Is there a gap in a four-state chain with the moves 02 ↔ 20, 12 ↔ 30 and 23 ↔ 32?

Each site of an infinite chain has the states |0⟩, |1⟩, |2⟩, |3⟩, and H = Σhᵢ, where hᵢ acts on 2 consecutive sites as P₁ + P₂ + P₃ + (1/2)P₄, with orthogonal projectors on
P₁: |02⟩ − |20⟩
P₂: |12⟩ − 3|30⟩
P₃: |23⟩ + |32⟩
P₄: the span of |01⟩, |11⟩, |13⟩
Bound Δ, the infimum of the positive spectrum over all finite defects and domain walls between zero-energy states.

All bounds are rounded outwards (lower ones down, upper ones up).

The moves conserve the counts N(1) − N(2) and N(1) + N(3). Up to period 3, the repeating patterns on which no term acts are 0, 2, 3 and 031.

On 3 sites, h₁+h₂ splits the strings on which it acts into connected classes. Those with the lowest nonzero levels are:
001 (and 9 more with this spectrum): 1/2
002 020 200 (and 4 more with this spectrum): [[1,−1,0], [−1,2,−1], [0,−1,1]]/2, eigenvalues 0, 1/2, 3/2
011 (and 3 more with this spectrum): 1
012 030: [[6,−3], [−3,9]]/10, characteristic polynomial 20x² − 30x + 9, eigenvalues (15 − 3√5)/20, (15 + 3√5)/20
021 201: [[1,−1], [−1,2]]/2, characteristic polynomial 4x² − 6x + 1, eigenvalues (3 − √5)/4, (3 + √5)/4
102 120 300: [[5,−5,0], [−5,6,−3], [0,−3,9]]/10, characteristic polynomial x(20x² − 40x + 19), eigenvalues 0, (10 − √5)/10, (10 + √5)/10
112 130: [[6,−3], [−3,14]]/10, eigenvalues 1/2, 3/2
121 301: [[1,−3], [−3,14]]/10, characteristic polynomial 20x² − 30x + 1, eigenvalues (15 − √205)/20, (15 + √205)/20
122 212 230 302 320: [[1,0,0,−3,0], [0,1,−3,0,0], [0,−3,14,0,5], [−3,0,0,14,−5], [0,0,5,−5,10]]/10, characteristic polynomial x(20x² − 30x + 1)(20x² − 50x + 21), eigenvalues 0, (15 − √205)/20, (25 − √205)/20, (15 + √205)/20, (25 + √205)/20
123 132 303: [[6,5,−3], [5,10,0], [−3,0,9]]/10, characteristic polynomial 40x³ − 100x² + 68x − 9, eigenvalues 0.174, 0.925, 1.40

Lower bounds. Let εₘ be the least nonzero level of m consecutive terms with open ends. Terms more than 1 apart commute, so their products are ≥ 0, and ‖h‖ ≤ 1. Squaring the block and adding its translates, as Knabe did, then gives Δ ≥ (mεₘ − 1)/(m − 1), which no length below makes positive. A semidefinite program also looks for a γ for which H² − γH splits into positive m-term pieces and positive distant products, so Δ ≥ γ.
m | largest matrix | εₘ ≥ | in the class of | unknowns in the program | γ | seconds
2 | 5 | 0.0341 | 121 | 6 | fails (≈ −0.57) | 0.04
3 | 9 | 0.0148 | 1022 | 62 | fails (≈ −0.087) | 0.1
4 | 23 | 0.00879 | 10022 | 482 | fails (≈ −0.038) | 0.6
5 | 53 | 0.00606 | 100022 | – | not run | 0.5

Upper bounds. H maps a finite defect in such patterns only to other shapes and positions of it, and any positive level among these is at least Δ (z is the Bloch phase per step, tried at ±1). A search of hundreds of defects for low levels gave these examples:
- …000 1 000… cannot move. On it H = 1/2.
- …333 01 000… and …333 121 000… form a closed class, which stays in place. On it 10H = [[14,−3], [−3,1]]. Here the lowest level is (15 − √205)/20 ≤ 0.03411.
- …000 2 000… only hops, in steps of 1. On it 2H = 2 − z − z⁻¹. Its rank is 0 at z = 1 but 1 at z = −1. So a band rises continuously from zero, as about 0.50 times the squared change in wave number.

Hence Δ = 0, and no block of any length could give a positive bound.